LiBe⁶⁺ at a bond length of 5, lowest π state: bounding the mean square distance from the axis from both sides by a moment bootstrap

An electron moves around two fixed nuclei on the z axis: A, of charge 4, at z = −2.5, and B, of charge 3, at z = 2.5. Its distances are a from A and b from B. E is the lowest level with angular momentum 1 about the z axis. In atomic units, without the constant Coulomb energy between A and B,
  H = −∇²/2 + V, with V = −4/a − 3/b.
Take it as known from a trial state that E ≤ −2.59527. The trial state's other means are not bounds, however. The task is to bound the mean square distance from the axis in the exact state, without a basis set.

Use the prolate spheroidal coordinates λ = (a + b)/5 and μ = (a − b)/5, and let p = λ² − μ², so that λ ≥ 1, −1 ≤ μ ≤ 1 and V = 2μ/(5p) − 14λ/(5p). The lowest state is unique and has no nodes beyond those that its symmetry forces, so it is χ times a function of λ and μ, where χ = x + iy. As ∇²χ = 0, ∇²(χf) = χΔf, where Δf = ∇²f + 2∇χ·∇f/χ. Then
  |∇λ|² = 4(λ² − 1)/(25p), |∇μ|² = 4(1 − μ²)/(25p), ∇λ·∇μ = 0, Δλ = 16λ/(25p), Δμ = −16μ/(25p).
The quantity to bound is the mean of O = −25/4 + 25λ²/4 + 25μ²/4 − 25λ²μ²/4. In the trial state, which comes from a large variational calculation, this mean is about 1.48 (computed).

Let ψ be the lowest state, ⟨X⟩ the mean of X with weight |ψ|², and g = ∇ ln(ψ/χ). For any function f, ⟨f(H − E)⟩ = 0, which after integrating by parts reads
  ⟨f|g|²/2 + f(V − E) − Δf/4⟩ = 0.
For any vector field Y, integrating by parts gives
  ⟨Y·g + div Y/2⟩ = 0,
where div includes the weight |χ|², so that div(h∇v) = ∇h·∇v + hΔv. Here Y and ∇f must stay bounded near the charges, have no jumps, and grow at most like a power, so that no boundary term is left. The bootstrap keeps a few of these identities, forgets that they come from a wave function, and allows any probability distribution of the configuration and of g that satisfies them. The bound is the most extreme mean of any allowed distribution. An identity that this distribution already satisfies can't improve it alone. One that it violates may not either, if other distributions tie with it. To prove a bound, add the identities with multipliers, so that f and Y become sums. Completing the square in g gives
  ⟨f(V − E) − Δf/4 + div Y/2 − |Y|²/(2f)⟩ ≤ 0, provided that f ≥ 0.
As f ≥ 0, this stays true with E raised to −2.59527. Call the function in these brackets U. Then if O + U ≥ C everywhere, ⟨O⟩ ≥ C, and if O − U ≤ C everywhere, ⟨O⟩ ≤ C. “Proved” means that this was verified rigorously for all configurations by Bernstein subdivision. Proved bounds are rounded outwards. Limits are for ε → 0⁺, and a vanishing probability can still add to a mean that is large there. The distributions are rounded, so they meet even the kept identities only to within about 3% of their terms.

Each round scans a list of 26 simple identities for single additions, taking each f with its matching Y. It also looks for groups, by adding all the identities up to some degree and, if they gain, dropping the least useful in turn. It sets aside additions that gain too little, are numerically doubtful, or would bring more than 6 new identities or 14 in all. Of the rest it keeps the one with the largest estimate of ln(old gap/new gap)/(n + 1), even if another has a better bound. Here n is the number of identities added, and the gap is to the trial state's mean of O. Any other additions shown are picked afterwards, and only if their bounds are worse and don't nearly tie. The tests on the distributions also come afterwards, and play no part in the choice.

First the lower bound. Start with (1) and (2):
  (1) f = 1: ⟨|g|²⟩/2 + 2⟨μ/p⟩/5 − 14⟨λ/p⟩/5 − E = 0.
  (2) Y = ∇λ: ⟨∇λ·g⟩ + 8⟨λ/p⟩/25 = 0.
These alone give nothing beyond the range of O itself (computed).

Round 1. Some of the candidate identities:
  (3) Y = ∇μ: ⟨∇μ·g⟩ − 8⟨μ/p⟩/25 = 0.
  (4) f = μ: ⟨μ|g|²⟩/2 + 4⟨μ/p⟩/25 − 14⟨λμ/p⟩/5 + 2⟨μ²/p⟩/5 − E⟨μ⟩ = 0.
  (5) Y = μ∇λ: ⟨μ∇λ·g⟩ + 8⟨λμ/p⟩/25 = 0.
  (6) Y = λ∇μ: ⟨λ∇μ·g⟩ − 8⟨λμ/p⟩/25 = 0.
  (7) Y = μ∇μ: ⟨μ∇μ·g⟩ + 2⟨1/p⟩/25 − 2⟨μ²/p⟩/5 = 0.
  (8) f = λ: ⟨λ|g|²⟩/2 − 4⟨λ/p⟩/25 − 14⟨λ²/p⟩/5 + 2⟨λμ/p⟩/5 − E⟨λ⟩ = 0.
  (9) Y = λ∇λ: ⟨λ∇λ·g⟩ + 2⟨λ²/p⟩/5 − 2⟨1/p⟩/25 = 0.
Adding identities to those kept so far would give (computed):
  (3): no gain (meaning under about 1% of what is left to gain)
  (8) and (9): no gain
  (4), (5), (6) and (7): ⟨O⟩ ≥ 0.56
Keep (4), (5), (6) and (7). Leaving one of them out would give, for example (computed):
  (4), (5) and (6) alone: no gain
  (4), (5) and (7) alone: no gain
With f = 5.5 − 3.5μ and Y = (29 − 20μ)∇λ + (13λ − 30μ)∇μ, ⟨O⟩ ≥ 0.52 is proved.
The allowed distribution with the smallest ⟨O⟩ is about this one (computed), which no wave function has:
  probability 0.745 at λ = 1.167, μ = −0.82 (0.87 from A), with g = −5.42∇λ − 4.75∇μ
  probability 0.1 at λ = 2.2, μ = 1 (on the axis, 3.0 from B), with g = −4.5∇λ + 0.7∇μ
  probability 0.095 at λ = 2, μ = −1 (on the axis, 2.5 from A), with g = −5.44∇λ − 6.22∇μ
  probability 0.06 at λ = 1, μ = 0.8 (between A and B, 0.50 from B), with g = −4.81∇λ + 4.07∇μ

Round 2. Some of the candidate identities, tested on this distribution with E = −2.59527:
  (10) Y = λμ∇μ: ⟨λμ∇μ·g⟩ + 2⟨λ/p⟩/25 − 2⟨λμ²/p⟩/5 = 0.
    Here the left side is 0.289 + 0.124 − 0.430 ≈ −0.017.
  (3) as above.
    Here the left side is −0.230 + 0.243 ≈ 0.013.
  (11) Y = μ²∇μ: ⟨μ²∇μ·g⟩ + 4⟨μ/p⟩/25 − 12⟨μ³/p⟩/25 = 0.
    Here the left side is −0.156 − 0.121 + 0.248 ≈ −0.029.
Adding identities to those kept so far would give (computed):
  (10): ⟨O⟩ ≥ 0.68
  (3): no gain
  (11): ⟨O⟩ ≥ 0.91
Keep (11). With f = 7.44 − 3.3μ and Y = (38.6 − 19.7μ)∇λ + (22λ − 37μ − 11μ²)∇μ, ⟨O⟩ ≥ 0.9 is proved.
The allowed distribution with the smallest ⟨O⟩ is about this one (computed), which no wave function has:
  probability 0.786 at λ = 1.185, μ = −0.73 (1.1 from A), with g = −5.38∇λ − 4.79∇μ
  probability 0.18 at λ = 1.24, μ = −1 (on the axis, 0.60 from A), with g = −5.43∇λ − 4.96∇μ
  probability 0.022 at λ = 2, μ = 1 (on the axis, 2.5 from B), with g = −4.57∇λ + 0.97∇μ
  probability 0.012 at λ = 1.03, μ = 0.8 (0.58 from B), with g = −4.76∇λ + 2.91∇μ

Round 3. Some of the candidate identities, tested on this distribution with E = −2.59527:
  (3) as above.
    Here the left side is −0.318 + 0.308 ≈ −0.010.
  (8) as above.
    Here the left side is 2.53 − 0.24 − 5.16 − 0.46 + 3.14 ≈ −0.19.
  (12) Y = μ²∇λ: ⟨μ²∇λ·g⟩ + 8⟨λμ²/p⟩/25 = 0.
    Here the left side is −0.341 + 0.326 ≈ −0.015.
  (13) Y = λ²∇μ: ⟨λ²∇μ·g⟩ − 8⟨λ²μ/p⟩/25 = 0.
    Here the left side is −0.448 + 0.444 ≈ −0.004.
  (14) f = μ³: ⟨μ³|g|²⟩/2 − 6⟨μ/p⟩/25 + 18⟨μ³/p⟩/25 − 14⟨λμ³/p⟩/5 + 2⟨μ⁴/p⟩/5 − E⟨μ³⟩ = 0.
    Here the left side is −1.01 + 0.23 − 0.48 + 2.24 + 0.24 − 1.19 ≈ 0.03.
  (15) f = λ³: ⟨λ³|g|²⟩/2 + 6⟨λ/p⟩/25 − 18⟨λ³/p⟩/25 − 14⟨λ⁴/p⟩/5 + 2⟨λ³μ/p⟩/5 − E⟨λ³⟩ = 0.
    Here the left side is 3.81 + 0.37 − 1.61 − 7.62 − 0.66 + 4.78 ≈ −0.93.
  (16) f = λ²: ⟨λ²|g|²⟩/2 + 2⟨1/p⟩/25 − 2⟨λ²/p⟩/5 − 14⟨λ³/p⟩/5 + 2⟨λ²μ/p⟩/5 − E⟨λ²⟩ = 0.
    Here the left side is 3.08 + 0.10 − 0.74 − 6.24 − 0.55 + 3.84 ≈ −0.51.
  (17) Y = λ²∇λ: ⟨λ²∇λ·g⟩ + 12⟨λ³/p⟩/25 − 4⟨λ/p⟩/25 = 0.
    Here the left side is −0.75 + 1.07 − 0.24 ≈ 0.08.
Adding identities to those kept so far would give (computed):
  (3), (8), (12), (13), (14) and (15): ⟨O⟩ ≥ 1.38
  (12): ⟨O⟩ ≥ 0.97
  (3): ⟨O⟩ ≥ 0.94
  (16) and (17): no gain
Keep (3), (8), (12), (13), (14) and (15). Leaving one of them out would give, for example (computed):
  (3), (8), (12), (13) and (14) alone: ⟨O⟩ ≥ 0.99
  (3), (8), (12), (13) and (15) alone: ⟨O⟩ ≥ 1.20
With f = 25.31 − 4λ − 12.72μ + 0.26λ³ + 2.5μ³ and Y = (120.1 − 58.7μ − 18μ²)∇λ + (140 − 108λ − 109μ + 45λ² − 33μ²)∇μ, ⟨O⟩ ≥ 1.376 is proved.
One more round was tried, but did not end in a better proved bound.

Now the upper bound. Start with (1) and (2).
No bound is found with these alone, so the search first adds (15) and (18):
  (18) Y = λ³∇λ: ⟨λ³∇λ·g⟩ + 14⟨λ⁴/p⟩/25 − 6⟨λ²/p⟩/25 = 0.
With f = 1.47λ³ − 1.46 and Y = (0.1 + 4λ³)∇λ, ⟨O⟩ ≤ 6.5 is proved.
The allowed distribution with the largest ⟨O⟩ is about this one (computed), which no wave function has:
  probability 0.41 at λ = 1.052, μ = −1 (on the axis, 0.13 from A), with g = −18.9∇λ
  probability 0.39 at λ = 1.91, μ = 0 (in the midplane), with g = −3.18∇λ
  probability 0.2 at λ = 1.06, μ = −1 (on the axis, 0.15 from A), with g = −16.7∇λ

Round 1. Some of the candidate identities, tested on this distribution with E = −2.59527:
  (5) as above.
    Here the left side is 1.77 − 1.84 ≈ −0.07.
  (8) as above.
    Here the left side is 17.5 − 1.0 − 18.1 − 2.3 + 3.6 ≈ −0.3.
  (9) as above.
    Here the left side is −2.15 + 2.58 − 0.45 ≈ −0.02.
  (7) as above.
    Here the left side is 0 + 0.45 − 2.18 ≈ −1.73.
Adding identities to those kept so far would give (computed):
  (5): no gain
  (8) and (9): ⟨O⟩ ≤ 3.5
  (7): ⟨O⟩ ≤ 2.7
Keep (7). With f = 0.46 + 2.1λ³ and Y = (7.7 + 8λ³)∇λ − 20μ∇μ, ⟨O⟩ ≤ 2.76 is proved.
The allowed distribution with the largest ⟨O⟩ is about this one (computed), which no wave function has:
  probability 0.67 at λ = 1.252, μ = −0.87 (0.96 from A), with g = −5.11∇λ − 3.8∇μ
  probability 0.18 at λ = 1.7, μ = −0.1 (4.0 from A), with g = −4.36∇λ − 0.19∇μ
  probability 0.15 at λ = 1, μ = −0.75 (between A and B, 0.63 from A), with g = −6.13∇λ − 5.86∇μ

Round 2. Some of the candidate identities, tested on this distribution with E = −2.59527:
  (9) as above.
    Here the left side is −0.620 + 0.728 − 0.099 ≈ 0.009.
  (4) as above.
    Here the left side is −1.38 − 0.16 + 3.27 + 0.33 − 1.85 ≈ 0.21.
  (5) as above.
    Here the left side is 0.342 − 0.374 ≈ −0.032.
  (8) as above.
    Here the left side is 2.24 − 0.24 − 5.09 − 0.47 + 3.36 ≈ −0.20.
  (13) as above.
    Here the left side is −0.338 + 0.449 ≈ 0.111.
  (6) as above.
    Here the left side is −0.297 + 0.374 ≈ 0.077.
  (11) as above.
    Here the left side is −0.172 − 0.157 + 0.331 ≈ 0.002.
Adding identities to those kept so far would give (computed):
  (9): ⟨O⟩ ≤ 2.71
  (13): ⟨O⟩ ≤ 2.45
  (4), (5), (6), (8) and (9): ⟨O⟩ ≤ 2.03
  (11): ⟨O⟩ ≤ 2.68
Keep (4), (5), (6), (8) and (9). Leaving one of them out would give, for example (computed):
  (4), (5), (8) and (9) alone: ⟨O⟩ ≤ 2.31
  (4), (5), (6) and (8) alone: ⟨O⟩ ≤ 2.11
With f = 16.9 − 15λ − 4.6μ + 5.46λ³ and Y = (78 − 70λ − 25μ + 28.4λ³)∇λ + (20λ − 37μ)∇μ, ⟨O⟩ ≤ 2.05 is proved.
The allowed distribution with the largest ⟨O⟩ is about this one (computed), which no wave function has:
  probability 0.702 at λ = 1.17, μ = −0.79 (0.95 from A), with g = −5.23∇λ − 4.49∇μ
  probability 0.15 at λ = 1.58, μ = 0 (in the midplane), with g = −5.39∇λ − 2.14∇μ
  probability 0.12 at λ = 1.48, μ = −1 (on the axis, 1.2 from A), with g = −5.38∇λ − 3.92∇μ
  probability 0.014 at λ = 1, μ = 0.86 (between A and B, 0.35 from B), with g = −4.38∇λ + 3.47∇μ
  probability 0.014 at λ = 1, μ = −0.91 (between A and B, 0.23 from A), with g = −5.12∇λ − 4.65∇μ

Round 3. Some of the candidate identities, tested on this distribution with E = −2.59527:
  (19) Y = λμ∇λ: ⟨λμ∇λ·g⟩ + 2⟨λ²μ/p⟩/5 − 2⟨μ/p⟩/25 = 0.
    Here the left side is 0.422 − 0.507 + 0.070 ≈ −0.015.
  (20) Y = λ²μ∇λ: ⟨λ²μ∇λ·g⟩ + 12⟨λ³μ/p⟩/25 − 4⟨λμ/p⟩/25 = 0.
    Here the left side is 0.541 − 0.743 + 0.168 ≈ −0.034.
  (3) as above.
    Here the left side is −0.278 + 0.279 ≈ 0.001.
  (21) f = λ²μ: ⟨λ²μ|g|²⟩/2 + 2⟨μ/p⟩/25 − 6⟨λ²μ/p⟩/25 − 14⟨λ³μ/p⟩/5 + 2⟨λ²μ²/p⟩/5 − E⟨λ²μ⟩ = 0.
    Here the left side is −2.06 − 0.07 + 0.30 + 4.33 + 0.45 − 2.65 ≈ 0.30.
  (12) as above.
    Here the left side is −0.285 + 0.302 ≈ 0.017.
Adding identities to those kept so far would give (computed):
  (19): ⟨O⟩ ≤ 1.96
  (3): no gain
  (20) and (21): ⟨O⟩ ≤ 1.85
  (12): ⟨O⟩ ≤ 1.94
Keep (20) and (21). Leaving one of them out would give, for example (computed):
  (20) alone: ⟨O⟩ ≤ 1.96
  (21) alone: ⟨O⟩ ≤ 1.88
With f = 6.494 − 5.6λ − 5.8μ + 3.942λ³ + 1.7λ²μ and Y = (37 − 30λ − 23.7μ + 20λ³ + 5λ²μ)∇λ + (14λ − 29.3μ)∇μ, ⟨O⟩ ≤ 1.87 is proved.
The allowed distribution with the largest ⟨O⟩ is about this one (computed), which no wave function has:
  probability 0.664 at λ = 1.189, μ = −0.79 (1.0 from A), with g = −5.26∇λ − 4.35∇μ
  probability 0.14 at λ = 1.614, μ = −0.43 (3.0 from A), with g = −5.28∇λ − 2.41∇μ
  probability 0.079 at λ = 1.51, μ = −1 (on the axis, 1.3 from A), with g = −5.38∇λ − 3.73∇μ
  probability 0.07 at λ = 1.196, μ = 0.86 (0.84 from B), with g = −5.79∇λ + 2.32∇μ
  probability 0.037 at λ = 1, μ = −0.88 (between A and B, 0.30 from A), with g = −5.15∇λ − 4.71∇μ
  probability 0.01 at λ = 1, μ = 0.83 (between A and B, 0.43 from B), with g = −8.01∇λ + 7.2∇μ

Round 4. Some of the candidate identities, tested on this distribution with E = −2.59527:
  (13) as above.
    Here the left side is −0.361 + 0.364 ≈ 0.003.
  (3) as above.
    Here the left side is −0.245 + 0.250 ≈ 0.005.
  (22) Y = λμ²∇μ: ⟨λμ²∇μ·g⟩ + 4⟨λμ/p⟩/25 − 12⟨λμ³/p⟩/25 = 0.
    Here the left side is −0.174 − 0.150 + 0.293 ≈ −0.031.
Adding identities to those kept so far would give (computed):
  (13): ⟨O⟩ ≤ 1.84
  (3): ⟨O⟩ ≤ 1.84
  (22): ⟨O⟩ ≤ 1.72
Keep (22). With f = 1.009 + 3λ − 7.4μ + 2.656λ³ + 3.5λ²μ and Y = (18.2 + 7λ − 27μ + 12.3λ³ + 10λ²μ)∇λ + (20λ − 39.2μ − 8λμ²)∇μ, ⟨O⟩ ≤ 1.73 is proved.

Together, 1.376 ≤ ⟨O⟩ ≤ 1.73.